How many s, p, d and f electrons does Sb¹⁹⁺ have?

Sb¹⁹⁺ (germanium-like antimony) has 32 electrons and a fixed nucleus, with H = Σᵢ(−½∇ᵢ² − 51/rᵢ) + W (continuum, nonrelativistic, atomic units), where W sums 1/rᵢⱼ over 496 pairs. Let n count the electrons with orbital angular momentum l. Bound ⟨n⟩ in an exact ground state, of energy E.

Bounds are rounded outwards (lower ones down, upper ones up). The gap and percentages come from the printed numbers.

The Hartree–Fock determinant [Ar] 3d¹⁰ 4s² 4p² ³P gives E ≤ −6165. So for any number t, a lower bound L on H + tn gives, in the ground state, t⟨n⟩ ≥ L − E ≥ L + 6165. Smearing the 32 electrons to Gaussians of width s lowers their repulsion, and their difference from a screening charge (charges q shaped like exp(−r²/a²)) has a positive Coulomb energy. Dropping that square gives Onsager's inequality W ≥ Σᵢu(rᵢ) − D, with u(r) = maxₛ[Σq erf(r/√(a² + s²))/r − 1/(√(2π)s)] and D = ΣΣqq′/√(π(a² + a′²)). That leaves independent electrons, whose lowest levels we add up. At t = 0, (q, a) = (1.8, 0.029), (6.1, 0.087), (16.6, 0.24), (7.5, 0.56) gives D ≤ 1784.32 (the unrounded sum of self-energies near 44.6, 171, 458, 40.1 and cross terms near 135, 139, 27.2, 448, 91.1, 231). At a few radii, with one term for each Gaussian and the smeared electron's self-energy last, adding the terms as rounded:

r | best s | u(r) | screened charge 51 − ru
0.02 | 0.021 | 51 + 76 + 78 + 15 − 19 = 201 | 47.0
0.05 | 0.030 | 32.8 + 68.0 + 76.4 + 15.1 − 13.3 = 179.0 | 42.1
0.1 | 0.046 | 17.8 + 51.8 + 72.6 + 14.9 − 8.7 = 148.4 | 36.2
0.2 | 0.076 | 9.0 + 30.1 + 61.3 + 14.4 − 5.2 = 109.6 | 29.1
0.5 | 0.18 | 3.60 + 12.20 + 32.59 + 11.56 − 2.22 = 57.73 | 22.1
1 | 0.41 | 1.80 + 6.10 + 16.55 + 7.19 − 0.97 = 30.67 | 20.3
2 | 0.91 | 0.90 + 3.04 + 8.28 + 3.72 − 0.44 = 15.50 | 20.0

Lower bounds on the filled levels of −½∇² − 51/r + u are 1s² −1107.05, 2s² −184.19, 2p⁶ −174.92, 3s² −52.18, 3p⁶ −48.19, 3d¹⁰ −40.62, 4s² −22.13, 4p² −20.57, so E ≥ −4517.10 − 1784.32 ≥ −6302. That gap, 137 or 2.2% of the upper bound's size, gets divided by t, so t can't be small, while a large t distorts the atom.

The term tn shifts every level of one l by t, so t > 0 bounds the count from below and t < 0 from above. Each time the screening is refitted and the levels are refilled. An l that the determinant leaves empty is only lowered. The table has the best t of a round series, and, if that gives information, a smaller and a larger one.

l | t | L | count
s | 70 | −5954 | ≥ 3.0
s | 150 | −5634 | ≥ 3.5
s | 300 | −5291 | ≥ 2.9
s | −20 | −6485 | ≤ 16.0
s | −50 | −6833 | ≤ 13.4
s | −100 | −7945 | ≤ 17.8
p | 15 | −6116 | ≥ 3.2
p | 30 | −5936 | ≥ 7.6
p | 70 | −5683 | ≥ 6.8
p | −15 | −6539 | ≤ 25.0
p | −30 | −6797 | ≤ 21.1
p | −70 | −7789 | ≤ 23.2
d | 15 | −6152 | ≥ 0.8
d | 30 | −6035 | ≥ 4.3
d | 70 | −6024 | ≥ 2.0
d | −15 | −6498 | ≤ 22.2
d | −30 | −6708 | ≤ 18.1
d | −70 | −7539 | ≤ 19.7
f | −15 | −6335 | ≤ 11.4
f | −30 | −6404 | ≤ 8.0
f | −70 | −7096 | ≤ 13.3

With the s levels lowered by 50, (q, a) = (2, 0.031), (7.4, 0.095), (14.3, 0.29), (7.7, 1.6) gives D ≤ 1373.96 and, per electron, the lower bounds 1s² −1176.09, 2s² −251.94, 2p⁶ −192.97, 3s² −114.71, 4s² −78.99, 5s² −65.72, 3p⁶ −61.05, 6s² −59.61, 7s² −56.46, 8s² −54.65, 3d⁴ −54.51, so H + tn ≥ −5458.50 − 1373.96 ≥ −6833. Compared with t = 0, the filling has 2 more in 5s, 2 more in 6s, 2 more in 7s and 2 more in 8s, with 6 fewer in 3d and 2 fewer in 4p. Hence the s count is ≤ (−6833 + 6165)/(−50) ≤ 13.4.

With the p levels lowered by 30, (q, a) = (1.7, 0.029), (6.2, 0.086), (15.3, 0.24), (8.8, 0.59) gives D ≤ 1702.21 and, per electron, the lower bounds 1s² −1111.95, 2p⁶ −208.77, 2s² −187.89, 3p⁶ −80.32, 3s² −54.22, 4p⁶ −51.25, 3d⁸ −43.01, so H + tn ≥ −5094.24 − 1702.21 ≥ −6797. Compared with t = 0, the filling has 4 more in 4p, with 2 fewer in 3d and 2 fewer in 4s. Hence the p count is ≤ (−6797 + 6165)/(−30) ≤ 21.1.

With the f levels lowered by 30, (q, a) = (1.8, 0.03), (6.5, 0.089), (14, 0.26), (9.7, 0.6) gives D ≤ 1603.06 and, per electron, the lower bounds 1s² −1118.31, 2s² −193.01, 2p⁶ −184.17, 3s² −56.55, 3p⁶ −52.81, 3d¹⁰ −45.94, 4f⁴ −45.92, so H + tn ≥ −4800.70 − 1603.06 ≥ −6404. Compared with t = 0, the filling has 4 more in 4f, with 2 fewer in 4s and 2 fewer in 4p. Hence the f count is ≤ (−6404 + 6165)/(−30) ≤ 8.0.

Taking the best rows, and that each count lies between 0 and 32:

l | determinant | certified
s | 2 + 2 + 2 + 2 | 3.5 to 13.4
p | 6 + 6 + 2 | 7.6 to 21.1
d | 10 | 4.3 to 18.1
f | 0 | 0.0 to 8.0

The lower bounds account for 15.4 of the 32 electrons, or 48%. The table shows a positive mean count for s, p and d, and leaves that open for f.